Ground state of a quantum graph with two independent loops and six Dirichlet ends

The wires are AB, AD, BC, CE, CF, CI, DG, DL, FH, GJ, HI, HK, KL, KM, AO, BO, FO, GO, IO, LO of length 1. On each, the Hamiltonian is −d²/dx². At an end marked O, ψ = 0. At the vertices A to M, ψ is continuous and its outgoing slopes add up to zero. Bound the lowest level λ₁.

Bounds are rounded outwards (lower ones down, upper ones up), and the tabulated energies are rounded up. Gaps come from the printed bounds.

The total length is 20, and cutting CE, GJ or KM would isolate a part from O, so rearrangement onto an interval with one free end gives λ₁ ≥ π²/1600 ≥ 0.00616.

The torsion function w solves −w″ = 1. Its vertex values, named after the vertices, obey Σ(own − neighbour's)/ℓ = Σℓ/2, summed over a vertex's wires, of lengths ℓ:

6A − 2B − 2D = 3
−2A + 6B − 2C = 3
−B + 4C − E − F − I = 2
−2A + 6D − 2G − 2L = 3
−2C + 2E = 1
−2C + 6F − 2H = 3
−2D + 6G − 2J = 3
−2F + 6H − 2I − 2K = 3
−2C − 2H + 6I = 3
−2G + 2J = 1
−2H + 6K − 2L − 2M = 3
−2D − 2K + 6L = 3
−2K + 2M = 1

So (A, B, C, D, E, F, G, H, I, J, K, L, M) = (962, 1018, 1498, 1274, 1696, 1243, 1033, 1637, 1243, 1231, 1831, 1233, 2029)/396.

wire | ℓ | w, with x from the first end | maximum | ∫w | ∫w²
AB | 1 | 481/198 + 127x/198 − x²/2 | 2.635 at x = 127/198 | 31/12 | 6.68
AD | 1 | 481/198 + 85x/66 − x²/2 | 3.217 at D | 2.907 | 8.50
BC | 1 | 509/198 + 113x/66 − x²/2 | 3.783 at C | 3.260 | 10.75
CE | 1 | 749/198 + x − x²/2 | 4.283 at E | 4.116 | 16.97
CF | 1 | 749/198 − 19x/132 − x²/2 | 3.783 at C | 3.544 | 12.60
CI | 1 | 749/198 − 19x/132 − x²/2 | 3.783 at C | 3.544 | 12.60
DG | 1 | 637/198 − 43x/396 − x²/2 | 3.217 at D | 2.996 | 9.01
DL | 1 | 637/198 + 157x/396 − x²/2 | 3.296 at x = 157/396 | 3.249 | 10.56
FH | 1 | 113/36 + 148x/99 − x²/2 | 4.134 at H | 3.720 | 13.92
GJ | 1 | 1033/396 + x − x²/2 | 3.109 at J | 2.942 | 8.68
HI | 1 | 1637/396 − 49x/99 − x²/2 | 4.134 at H | 3.720 | 13.92
HK | 1 | 1637/396 + 98x/99 − x²/2 | 4.624 at x = 98/99 | 4.462 | 19.93
KL | 1 | 1831/396 − 100x/99 − x²/2 | 4.624 at K | 3.952 | 15.81
KM | 1 | 1831/396 + x − x²/2 | 5.124 at M | 4.957 | 24.59
AO | 1 | 481/198 − 191x/99 − x²/2 | 2.429 at A | 1.298 | 2.18
BO | 1 | 509/198 − 205x/99 − x²/2 | 2.571 at B | 1.369 | 2.43
FO | 1 | 113/36 − 95x/36 − x²/2 | 113/36 at F | 1.653 | 3.55
GO | 1 | 1033/396 − 835x/396 − x²/2 | 2.609 at G | 1.388 | 2.49
IO | 1 | 113/36 − 95x/36 − x²/2 | 113/36 at I | 1.653 | 3.55
LO | 1 | 137/44 − 115x/44 − x²/2 | 137/44 at L | 1.640 | 3.50

For a positive function, the least value of −w″/w is a lower bound (Barta), so λ₁ ≥ 1/max w ≥ 0.1951. As a trial state, w gives λ₁ ≤ ∫w/∫w² ≈ 58.95/202.2, at most 0.2916.

Grounding one more vertex (ψ = 0 there) gives a lowest level of at most λ₂. The new torsion function peaks at 4.684 for A, 4.686 for B, 4.130 for C, 4.169 for D, 4.704 for E, 3.967 for F, 4.768 for G, 2.838 for H, 3.967 for I, 4.957 for J, 3.471 for K, 3.844 for L and 3.859 for M. With H grounded it has A = 546/269, B = 3157/1614, C = 629/269, D = 2125/807, E = 1527/538, F = 2065/1614, G = 3739/1614, I = 2065/1614, J = 2273/807, K = 3271/1614, L = 1657/807, M = 2039/807 and peaks at E, so Barta gives λ₂ ≥ 0.352.

With more digits, the energy of w is 58.95202/202.2142 ≈ 0.2915325, and its variance is 20/202.2142 − 0.2915325² ≈ 0.01391. Temple's bound is 0.2915325 − 0.01391/(0.352 − 0.2915325), so λ₁ ≥ 0.0614, no better than Barta's 0.1951. Each further step solves −v″ = w and replaces w by v. The table gives its energy and variance, and Temple's bound both with λ₂ ≥ 0.352 and with λ₂ ≥ 0.567, which an exact count of levels proves.

step | upper | variance | lower, with 0.352 | with 0.567 | smaller gap/upper | time so far
1 | 0.29154 | 0.01391 | 0.0614 | 0.2410 | 17% | <1 ms
2 | 0.2839 | 0.00056 | 0.2756 | 0.2819 | 0.70% | 3 ms
3 | 0.282693 | 0.000102 | 0.28122 | 0.28233 | 0.13% | 5 ms
4 | 0.282462 | 2.02×10⁻⁵ | 0.282171 | 0.282391 | 0.025% | 8 ms